A moment bootstrap for the ionic t–V model on the honeycomb lattice at n = 1/3

Spinless fermions move on an infinite two-dimensional lattice with sites A and B in each cell. Each cell's bonds, with the far end's cell offset in brackets, are A–B, B–A(1,0), B–A(0,1). Each site has three bonds.

  H = Σ_bonds [−t T_ij + V n_i n_j] + Σ_sites ε n_i,

with T_ij = c†_i c_j + h.c. and n_i = c†_i c_i. Here t = 1 and V = −0.5; ε = −0.5 on A; ε = 0.5 on B. There are n = 1/3 fermions per site, or 2/3 per cell, and e is the ground-state energy per site. Which families of operators raise the lower bound on e most?

Bounds on e are rounded outwards (lower ones down, upper ones up), and a tiny safety margin can shift even round values. Gaps and percentages come from the rounded bounds.

For any operators O_a, the matrix ⟨O_a† O_b⟩ is positive semidefinite. The expectation values (moments) of a ground state averaged over the symmetries of H obey this. So the least energy of all symmetric moments that do, and that have the given density, is a lower bound, which a sum of squares certifies. Sites are named by position, so B10 is site B of cell (1,0). The equations of motion
  [c(A11), H] = −[c(B01) + c(B10) + c(B11)] − 0.5 c(A11) − 0.5 [n(B01) + n(B10) + n(B11)] c(A11),
  [c(B00), H] = −[c(A00) + c(A01) + c(A10)] + 0.5 c(B00) − 0.5 [n(A00) + n(A01) + n(A10)] c(B00)
suggest which O to try.

Positive density matrices on single bonds, kept throughout, give e ≥ −1.01380. At that optimum the amplitudes g = ⟨c†_i c_j⟩ around site A have Σg² = 3 × 0.3288² ≈ 0.324, above Pauli's limit ⟨n⟩(1 − ⟨n⟩) = 0.388 × 0.612 ≈ 0.237. Operators are taken from windows: those of radius 0 to 5, counted in bonds, around the sites A00 B00 A01 hold 3, 8, 17, 28, 43 and 60 sites. Taking as O every c_i and c†_i in the largest window gives −0.76220. With windows of radius 0, 1, 2, 3 and 5 this bound is −1.00001, −0.80714, −0.77623, −0.76823 and −0.76220.

Upper bounds come from trial states. Uncorrelated sites, filled at random so as to minimize just the on-site terms, have energy −1/6. A Hartree–Fock state with about equal densities on equivalent sites gives e ≤ −0.72087. Separate strips holding 11/12 of the bonds, in matrix-product states of bond dimension 50, give e ≤ −0.69093. A gap is the distance from a lower bound to −0.72087, relative to the energy −1/6 + 0.72087 ≈ 0.55420 gained over the uncorrelated sites.

Each round now tries every remaining family and keeps the best. One-site operators fill the window of radius 5, and the others that of radius 4, which has 54 bonds. Here a pair i, j is a bond; a triple i, j, k is any three connected sites; l is two bonds from i; ñ_i = n_i − ½. Adjoints are included. The 6-site ρ is the density matrix of the sites B00 A01 B01 A10 B10 A11. A ground state also has ⟨[H, O]⟩ = 0, which is tried for number-conserving O of low degree whose equation needs no new moments. Each entry is the rise of the rounded lower bound, in percent of the distance 0.04133 from −0.76220 to the upper bound, and 0 stands for anything under 0.05.
family | new moments at first | round 1 | round 2 | round 3
{n_i, c†_i c_j} | 236 | 0.1 | 0.8 | 0.2
c_i c_j | 53 | 0 | 0 | 0
ñ_i c_j | 369 | 56.6 | kept | kept
ñ_i ñ_j | 53 | 0 | 0 | 0
c_i c_j c_k | 191 | 0 | 0 | 0
c_i c_l | 187 | 0 | 0 | 0
6-site ρ | 99 | 2.1 | 2.0 | kept
⟨[H, O]⟩ = 0 | 0 | no equations | 0.1 | 0.1
Once ñ_i c_j is in, the gain from {n_i, c†_i c_j} grows from 0.1% to 0.8%.

In the ladder each row adds to those above it. The last columns are some uncertified means at one optimum. Sums and limits use their unrounded values.
added | moments | largest matrix | seconds for this solve alone | lower bound | gap | n_i on A | n_i on B | T_ij | n_i n_j | Σg² | Pauli's limit
bonds only | 4 | 2 | <0.1 | −1.01380 | 53% | 0.388 | 0.279 | 0.658 | 0.000 | 0.324 | 0.237
c_i | 50 | 60 | 0.1 | −0.76220 | 7.5% | 0.399 | 0.268 | 0.433 | 0.107 | 0.140 | 0.240
ñ_i c_j | 419 | 168 | 2 | −0.73882 | 3.2% | 0.405 | 0.262 | 0.425 | 0.088 | 0.135 | 0.241
6-site ρ | 499 | 168 | 4 | −0.73798 | 3.1% | 0.405 | 0.262 | 0.426 | 0.085 | 0.136 | 0.241
{n_i, c†_i c_j} | 722 | 169 | 5 | −0.73790 | 3.1% | 0.405 | 0.262 | 0.425 | 0.085 | 0.136 | 0.241
all the others at once | 1500 | 223 | 15 | −0.73785 | 3.1% | 0.405 | 0.262 | 0.426 | 0.085 | 0.136 | 0.241

From the bound −0.73790 after round 3, leaving out c_i costs 0.06820; ñ_i c_j costs 0.02325; 6-site ρ costs 0.00058; {n_i, c†_i c_j} costs 0.00008.

The gap 0.01698 of the best bound splits among the terms of H by the difference of their uncertified means:
term | coefficient per site | mean in the bound | in the best trial state | part of the gap
n_i on A | −0.25 | 0.4046 | 0.4105 | −0.0015
n_i on B | 0.25 | 0.2620 | 0.2562 | −0.0015
T_ij | −1.5 | 0.4255 | 0.4248 | 0.0011
n_i n_j | −0.75 | 0.0852 | 0.0600 | 0.0189

Result: −0.73785 ≤ e ≤ −0.72087, a gap of 3.1%.